Bound states of a waveguide link with two leads

· · · · ← A · · ·
· · · · · B · · ·
← C · · · D · E ·
· F G H I J K L M
· N · · · O · · ·
· · · · P Q · · ·

A to Q are unit squares. Each arrow continues its row or column to infinity. With hard walls, bound the eigenvalues λₙ of −∇² below the continuum.

Bounds are rounded outwards (lower ones down, upper ones up). Gaps and binding energies come from the printed numbers.

The leads are 1 wide, so the continuum's edge is π² = 9.869604. Hersch's method gives each shared border its own number p, and adds p∫ψ² over that border to the energy on one side and −p∫ψ² on the other, which changes nothing in total. Each piece then separates into intervals with these Robin coefficients at their ends (∞ at walls), and λ₁ is at least the lowest piece's level. The table gives each interval's two coefficients and its ground state, with rounded constants and coordinates measured within the piece, and adds up the exact levels, each rounded down.

piece | x ends: ground state | y ends: ground state | level ≥
A | (2, ∞): sin(2.29(1−x)) | (−0.8, ∞): sin(0.759(1−y)) | 5.23 + 0.57 = 5.80
B | (∞, ∞): sin(πx) | (−1.9, 0.8): cosh(1.93(1−y) + 0.44) | 9.86 − 3.74 = 6.12
C | (2, ∞): sin(2.29(1−x)) | (−0.8, ∞): sin(0.759(1−y)) | 5.23 + 0.57 = 5.80
D | (∞, ∞): sin(πx) | (−2, 1.9): cosh(2.00(1−y) + 1.8) | 9.86 − 4.01 = 5.85
E | (∞, ∞): sin(πx) | (−2, ∞): sinh(1.92(1−y)) | 9.86 − 3.67 = 6.19
F | (∞, 0.8): sin(1.96x) | (2, 0.8): cos(1.45y − 0.94) | 3.83 + 2.09 = 5.92
G | (−0.8, −1.8): cosh(1.97x − 0.43) | (∞, ∞): sin(πy) | −3.90 + 9.86 = 5.96
H | (1.8, −2): cosh(2.00x + 1.5) | (∞, ∞): sin(πy) | −4.02 + 9.86 = 5.84
I | (2, −2): exp(2x) | (∞, ∞): sin(πy) | −4.00 + 9.86 = 5.86
J | (2, 1.9): cos(1.70x − 0.86) | (1.9, 2): cos(1.70y − 0.84) | 2.90 + 2.90 = 5.80
K | (−1.9, 0.3): cosh(1.96(1−x) + 0.15) | (∞, ∞): sin(πy) | −3.83 + 9.86 = 6.03
L | (−0.3, 2): sin(0.831(1−x) + 0.39) | (∞, 2): sin(2.29y) | 0.68 + 5.23 = 5.91
M | (−2, ∞): sinh(1.92(1−x)) | (∞, ∞): sin(πy) | −3.67 + 9.86 = 6.19
N | (∞, ∞): sin(πx) | (∞, −2): sinh(1.92y) | 9.86 − 3.67 = 6.19
O | (∞, ∞): sin(πx) | (0.8, −1.9): cosh(1.93y + 0.44) | 9.86 − 3.74 = 6.12
P | (∞, −2): sinh(1.92x) | (∞, ∞): sin(πy) | −3.67 + 9.86 = 6.19
Q | (2, ∞): sin(2.29(1−x)) | (∞, −0.8): sin(0.759y) | 5.23 + 0.57 = 5.80

The leads at A and C, with p = −2, have π² − 2² ≥ 5.86. So λ₁ ≥ 5.80.

Cutting off a lead 1.5 widths down with a Robin wall of coefficient κ leaves a tail that costs at least its threshold minus κ². So λₙ is at least the smaller of that and the cut region's n-th level, which finite elements bound by Lehmann–Goerisch. The same functions, with tails that decay at the rate κ, give upper bounds. Binding is the edge minus the upper bound.

n | κ | lower | upper | binding/edge | gap/binding
1 | 1.837 | 6.49100 | 6.49130 | 34.2% | 0.0089%
2 | 1.479 | 7.67933 | 7.67957 | 22.2% | 0.011%
3 | 1.308 | 8.15584 | 8.15618 | 17.4% | 0.020%
4 | 0.8251 | 9.18852 | 9.18862 | 6.90% | 0.015%
5 | 0.5661 | 9.54879 | 9.54892 | 3.25% | 0.041%

Neumann cuts at the arrows' tails leave level 6 at or above 10.02, so exactly five levels lie below the edge. The maps give the trial probabilities in percent (uncertified), with the sign of ψ, or ± where both signs matter.

n = 1, with under 1% in the leads:
 ·  ·  ·  · <1  ·  ·  ·
 ·  ·  ·  · <1  ·  ·  ·
<1  ·  ·  ·  8  · <1  ·
<1 <1 <1  8 65  9  1 <1
<1  ·  ·  ·  8  ·  ·  ·
 ·  ·  · <1  1  ·  ·  ·

n = 2, with 4% in the leads:
  ·   ·   ·   ·  <1   ·   ·   ·
  ·   ·   ·   ·  <1   ·   ·   ·
+21   ·   ·   ·  <1   ·  <1   ·
+55 +13  +1  <1  <1  <1  <1  <1
 +6   ·   ·   ·  <1   ·   ·   ·
  ·   ·   ·  <1  <1   ·   ·   ·

n = 3, with under 1% in the leads:
  ·   ·   ·   ·  <1   ·   ·   ·
  ·   ·   ·   ·  <1   ·   ·   ·
 <1   ·   ·   ·  <1   · +14   ·
 <1  <1  <1  −1  −2  +9 +65  +9
 <1   ·   ·   ·  <1   ·   ·   ·
  ·   ·   ·  <1  <1   ·   ·   ·

n = 4, with 29% in the leads:
  ·   ·   ·   · +46   ·   ·   ·
  ·   ·   ·   · +21   ·   ·   ·
 <1   ·   ·   ·  +3   ·  <1   ·
 <1  <1  <1  <1  <1  <1  <1  <1
 <1   ·   ·   ·  <1   ·   ·   ·
  ·   ·   ·  <1  −1   ·   ·   ·

n = 5, with 1% in the leads:
  ·   ·   ·   ·  +1   ·   ·   ·
  ·   ·   ·   ·  <1   ·   ·   ·
 <1   ·   ·   ·  −1   ·  <1   ·
 <1  <1  <1  −1  ±2  <1  <1  <1
 <1   ·   ·   · +21   ·   ·   ·
  ·   ·   · +17 +56   ·   ·   ·